Bottom of the lowest band, from local energies, in a tetragonal lattice with space group P4₁

A particle in the infinite continuum has H = −∇² + V, where

V = −C₁ − C₂
C₁ = sin x sin z − sin y cos z
C₂ = sin(x + y) sin z + sin(x − y) cos z

The coordinates are the phases bᵢ·r of the cell's reciprocal basis, so ∇² = ∂x² + ∂y² + 0.75∂z², with energies in units of ħ²b₁²/2m. Reciprocal vectors G = (h, j, l) have integer entries, and |G|² = h² + j² + 0.75l². Bound the least energy E₀, which is measured from V's mean.

Bounds are rounded outwards (lower ones down, upper ones up). Percentages come from the printed numbers.

Term by term V ≥ −(1×2 + 1×2) = −4, and subdividing the cell proves V ≥ v = −2.33. To improve on E₀ ≥ −2.33, write H = (∇ + ∇S)†·(∇ + ∇S) + ε, with S real and periodic. Here ε = V + ∇²S − |∇S|² is the local energy of exp(−S). The first term is nonnegative and annihilates exp(−S), so min ε ≤ E₀ ≤ max ε (Barta).

Build S from C₁ and C₂. Each symmetrized wave C below has −∇²C = tC, so its coefficient in ∇Cᵢ·∇Cⱼ is that in CᵢCⱼ times (tᵢ + tⱼ − t)/2.

wave | t | size at most
C₁ | 1.75 | 2
C₂ | 2.75 | 2
C₃ = cos x + cos y | 1 | 2
C₄ = cos 2x + cos 2y | 4 | 2
C₅ = cos x cos 2z − cos y cos 2z | 4 | 2
C₆ = cos x sin 2z − cos y sin 2z | 4 | 2
C₇ = cos(2x + y) + cos(x − 2y) | 5 | 2
C₈ = sin x sin y sin 2z | 5 | 1
C₉ = cos 2x cos 2z − cos 2y cos 2z | 7 | 2
C₁₀ = cos 2x sin 2z − cos 2y sin 2z | 7 | 2
C₁₁ = cos 2x cos 2y | 8 | 1
C₁₂ = cos(2x + y) cos 2z − cos(x − 2y) cos 2z | 8 | 2
C₁₃ = cos(2x − y) sin 2z − cos(x + 2y) sin 2z | 8 | 2
C₁₄ = sin 2x sin 2y cos 2z | 11 | 1

C₁² = 1/2 − (1/4) C₄ − C₈ + (1/4) C₉, so |∇C₁|² = 7/8 + (1/16) C₄ + (3/4) C₈ − (7/16) C₉
C₁C₂ = (1/4) C₃ + (1/4) C₅ − (1/4) C₆ − (1/4) C₇ + (1/4) C₁₂ − (1/4) C₁₃, so ∇C₁·∇C₂ = (7/16) C₃ + (1/16) C₅ − (1/16) C₆ + (1/16) C₇ − (7/16) C₁₂ + (7/16) C₁₃
C₂² = 1/2 − (1/2) C₁₀ − (1/2) C₁₁ − (1/2) C₁₄, so |∇C₂|² = 11/8 + (3/8) C₁₀ + (5/8) C₁₁ + (11/8) C₁₄

For S = s₁C₁ + s₂C₂, ε has mean −0.875 s₁² − 1.375 s₂², and its terms include C₁ times −1 − 1.75 s₁ and C₂ times −1 − 2.75 s₂.

The coefficients −4/7 and −4/11 would make ∇²S cancel V. Tuned for a term-by-term estimate, S = −0.26 C₁ − 0.36 C₂ gives
ε = −0.23735 − 0.545 C₁ − 0.01 C₂ − 0.0819 C₃ − 0.004225 C₄ − 0.0117 C₅ + 0.0117 C₆ − 0.0117 C₇ − 0.0507 C₈ + 0.029575 C₉ − 0.0486 C₁₀ − 0.081 C₁₁ + 0.0819 C₁₂ − 0.0819 C₁₃ − 0.1782 C₁₄.
The waves add up to at most 2.1463 in size, so E₀ ≥ −2.384, which is no better than v.

Tuned for the true minimum, S = −0.38 C₁ − 0.26 C₂ gives
ε = −0.2193 − 0.335 C₁ − 0.285 C₂ − 0.08645 C₃ − 0.009025 C₄ − 0.01235 C₅ + 0.01235 C₆ − 0.01235 C₇ − 0.1083 C₈ + 0.063175 C₉ − 0.02535 C₁₀ − 0.04225 C₁₁ + 0.08645 C₁₂ − 0.08645 C₁₃ − 0.09295 C₁₄.
Subdivision proves −0.832 ≤ ε ≤ 0.72 everywhere.

Since min ε is concave in S, it can be maximized numerically, and then proved by subdivision. The listed waves join S in order of their terms' sizes in the last ε above. The shortfall is measured from the upper end of −0.4541 ≤ E₀ ≤ −0.4540, which Ritz's method and a Schur complement give in 501 fully symmetric functions (the ground state is positive, so it has that symmetry).

waves in S | rounded coefficients of C₁, C₂ | E₀ ≥ | relative shortfall | time
C₁ and C₂ | −0.38, −0.26 | −0.829 | 83% | 95 ms
+ C₃, C₁₂ | −0.38, −0.30 | −0.730 | 61% | 0.3 s
+ C₈, C₉, C₁₃ | −0.47, −0.30 | −0.650 | 43% | 0.8 s
+ C₄, C₅, C₆, C₇, C₁₀, C₁₁, C₁₄ | −0.47, −0.33 | −0.567 | 25% | 0.7 s
+ 14 more from the previous row's ε | −0.50, −0.33 | −0.529 | 17% | 1.1 s

The dual of the first row minimizes the energy over densities subject only to the uncertainty relation ⟨−∇²⟩ ≥ (49/64) ⟨C₁⟩²/⟨7/8 + (1/16) C₄ + (3/4) C₈ − (7/16) C₉⟩ and those for other mixtures of C₁ and C₂. These means are uncertified:

mean of | relaxed density | ground state
C₁ | 0.65 | 0.50
C₂ | 0.61 | 0.37
−∇² | 0.43 | 0.41

Second-order perturbation theory gives −1²×(1/2)/1.75 − 1²×(1/2)/2.75 ≈ −0.4675, which is provably too low, by about 3.0% of |E₀|.